Quenched free energy of a disordered hard-core gas on a chain

No two neighbouring sites of an infinite chain may both be occupied. A step adds a site, with weight u if occupied or v if empty. Steps are independently of type A with v = 1 or B with v = 2, equally likely, and u = 1 throughout. Bound γ = lim ⟨ln Z⟩/N = −βf per step.

Bounds are rounded outwards (lower ones down, upper ones up), and the gaps between them come from the printed numbers.

The state is the last site, empty or occupied. From the old state (row) to the new (column), the transfer matrices are A = [1 1; 1 0] and B = [2 1; 2 0].

By Jensen, averaging Z itself bounds γ from above: (1/2)A + (1/2)B = [3 2; 3 0]/2 has the characteristic polynomial 2λ² − 3λ − 3 and top eigenvalue (3 + √33)/4 ≈ 2.1861, so γ ≤ 0.7822. Multiplying each type's matrix by some c > 0 only adds ⟨ln c⟩ to γ, but can improve this annealed bound (Morita). Annealing shifts the types' frequencies to 0.373 and 0.627, and c = (5, 3) counters that. It gives [11 8; 11 0]/2, with eigenvalue (11 + √473)/4 ≈ 8.1871, and subtracting (1/2) ln 5 + (1/2) ln 3 leaves γ ≤ 0.7486. Such weights on runs of 2, 3 and 4 steps give 0.7484922, 0.7484895 and 0.7484892. From below, ln Z is convex in the entries' logarithms, so each entry may be replaced by its geometric mean: [1.41421 1; 1.41421 0] has eigenvalue 2.0907, and γ ≥ 0.7374.

End the product of matrices with the column e = (3, 2), which doesn't change γ. A step M after the k steps W multiplies Z by a weighted mean of the ratios of WMe's components to We's, whatever came earlier. So the mean logarithms of the least and greatest ratio bound γ.
k = 0: Ae = (5, 3): 3/2 to 5/3; Be = (8, 6): 8/3 to 3. So (1/2) ln(3/2) + (1/2) ln(8/3) ≤ γ ≤ (1/2) ln(5/3) + (1/2) ln 3, or 0.693 ≤ γ ≤ 0.805.
k = 1: AAe = (8, 5): 8/5 to 5/3; ABe = (14, 8): 8/3 to 14/5; BAe = (13, 10): 13/8 to 5/3; BBe = (22, 16): 8/3 to 11/4. So (1/4) ln(8/5) + (1/2) ln(8/3) + (1/4) ln(13/8) ≤ γ ≤ (1/2) ln(5/3) + (1/4) ln(14/5) + (1/4) ln(11/4), or 0.729 ≤ γ ≤ 0.766.
k = 2: AAAe = (13, 8): 8/5 to 13/8; AABe = (22, 14): 11/4 to 14/5; ABAe = (23, 13): 13/8 to 23/14; ABBe = (38, 22): 19/7 to 11/4; BAAe = (21, 16): 8/5 to 21/13; BABe = (36, 28): 36/13 to 14/5; BBAe = (36, 26): 13/8 to 18/11; BBBe = (60, 44): 30/11 to 11/4. So 0.742 ≤ γ ≤ 0.755.
k = 3: AAAAe = (21, 13): 21/13 to 13/8; AAABe = (36, 22): 11/4 to 36/13; AABAe = (36, 23): 18/11 to 23/14; AABBe = (60, 38): 19/7 to 30/11; ABAAe = (37, 21): 37/23 to 21/13; ABABe = (64, 36): 36/13 to 64/23; ABBAe = (62, 36): 31/19 to 18/11; ABBBe = (104, 60): 30/11 to 52/19; BAAAe = (34, 26): 34/21 to 13/8; BAABe = (58, 44): 11/4 to 58/21; BABAe = (59, 46): 59/36 to 23/14; BABBe = (98, 76): 19/7 to 49/18; BBAAe = (58, 42): 29/18 to 21/13; BBABe = (100, 72): 36/13 to 25/9; BBBAe = (98, 72): 49/30 to 18/11; BBBBe = (164, 120): 30/11 to 41/15. So 0.7465 ≤ γ ≤ 0.7503.

Gaps are relative to the plain annealed bound's excess over the last row's midpoint, 0.0337.
k | sequences | γ ≥ | γ ≤ | gap | time
3 | 16 | 0.7465 | 0.7503 | 11% | <0.01 s
4 | 32 | 0.7479 | 0.7492 | 3.9% | <0.01 s
5 | 64 | 0.74828 | 0.74868 | 1.2% | <0.01 s
6 | 128 | 0.74842 | 0.74856 | 0.42% | <0.01 s
7 | 256 | 0.748468 | 0.748509 | 0.12% | <0.01 s
8 | 512 | 0.748482 | 0.748496 | 0.042% | <0.01 s
10 | 2,048 | 0.7484885 | 0.7484899 | 0.0042% | 0.01 s
12 | 8,192 | 0.74848907 | 0.74848922 | 0.00045% | 0.05 s

The periodic chain AB = [4 1; 2 1] grows at 0.7588 per step, above γ. Long pure stretches, with eigenvalues (1 + √5)/2 and 1 + √3, give 0.7431, below γ.